⁴⁵Ti in Elliott's model with spin–orbit coupling: Casimir bounds

⁴⁵Ti is modelled as two protons and three neutrons in the pf shell, a finite basis of ten oscillator orbitals, outside ⁴⁰Ca. In MeV,
H = −0.01 Q·Q − 2 Σl·s,
where Q = Σ √(16π/5) r²Y₂ is Elliott's quadrupole operator within the shell (oscillator length 1), and Σl·s is the spin–orbit coupling. Bound the ground-state energy E.

Bounds are rounded outwards (lower ones down, upper ones up). Gaps come from the printed numbers.

E is at least the sum of the terms' separate minima, which group theory bounds. Q·Q = 4C − 3L(L + 1) ≤ 4C, with the SU(3) Casimir C = λ² + μ² + λμ + 3λ + 3μ. The orbital symmetry is a Young diagram of 5 boxes, with at most four columns (for the four spin–isospin states). Its greatest C comes from giving its rows to orbitals (n_z, n_x, n_y) in an extreme order, with λ = Σ(n_z − n_x) and μ = Σ(n_x − n_y). For [4 1],
4·(3,0,0) + (2,1,0) = (14, 1, 0), so (λ, μ) = (13, 1) and C = 225.
The six diagrams are:
diagram | quanta | (λ, μ) | C | −0.04 C
[4 1] | (14, 1, 0) | (13, 1) | 225 | −9
[3 2] | 3·(3,0,0) + 2·(2,1,0) = (13, 2, 0) | (11, 2) | 186 | −7.44
[3 1 1] | 3·(3,0,0) + (2,1,0) + (2,0,1) = (13, 1, 1) | (12, 0) | 180 | −7.2
[2 2 1] | 2·(3,0,0) + 2·(2,1,0) + (2,0,1) = (12, 2, 1) | (10, 1) | 144 | −5.76
[2 1 1 1] | 2·(3,0,0) + (2,1,0) + (2,0,1) + (1,2,0) = (11, 3, 1) | (8, 2) | 114 | −4.56
[1 1 1 1 1] | (3,0,0) + (2,1,0) + (2,0,1) + (1,2,0) + (1,1,1) = (9, 4, 2) | (5, 2) | 60 | −2.4

Next, l·s is 3/2 in f7/2, 1/2 in p3/2, −1 in p1/2 and −2 in f5/2. Filling in that order with protons and with neutrons, Σl·s ≤ [2·(3/2)] + [3·(3/2)] = 15/2. Together, E ≥ −9 − 2·(15/2) = −24 MeV.

The density-matrix conditions DQG (⟨O†O⟩ ≥ 0 for O quadratic in the nucleon operators) and T1, T2 (⟨O†O + OO†⟩ ≥ 0 for cubic O), averaged over isospin with ⟨T²⟩ ≥ 3/4, treat the terms together. The caps Q·Q ≤ 900 and Σl·s ≤ 15/2 can be added to them. Gaps to the best upper bound are shares of the quadrupole energy's cap, 9 MeV, and the relaxations' means are uncertified.
method | bound | gap | ⟨Q·Q⟩ | ⟨Σl·s⟩ | time
separate minima | ≥ −24.00 | 59% | – | – | –
DQG | ≥ −19.42 | 8.1% | 565.16 | 6.88 | 0.3 s
DQG, caps | ≥ −19.42 | 8.1% | 565.16 | 6.88 | 0.3 s
DQG, T1, T2 | ≥ −19.23 | 6.0% | 542.45 | 6.90 | 33 s
DQG, T1, T2, caps | ≥ −19.23 | 6.0% | 542.45 | 6.90 | 31 s
Hartree–Fock | ≤ −18.23 | – | 446.64 | 6.89 | 0.3 s
diagonalization | ≤ −18.69 | – | 519.99 | 6.75 | 2 s

With T1 and T2, the caps add nothing to these digits. In the best trial state, the terms fall short of their caps by 0.01·(900 − 519.99) ≈ 3.80 MeV (Q·Q) and 2·(7.5 − 6.75) ≈ 1.50 MeV (Σl·s). In all, −19.23 ≤ E ≤ −18.69 MeV, with the lower bound from the row for DQG, T1 and T2, whose own certificate isn't printed. Since no other term can pass its cap, the ground state has ⟨Q·Q⟩ ≥ (18.69 − 2·(15/2))/0.01 ≥ 369.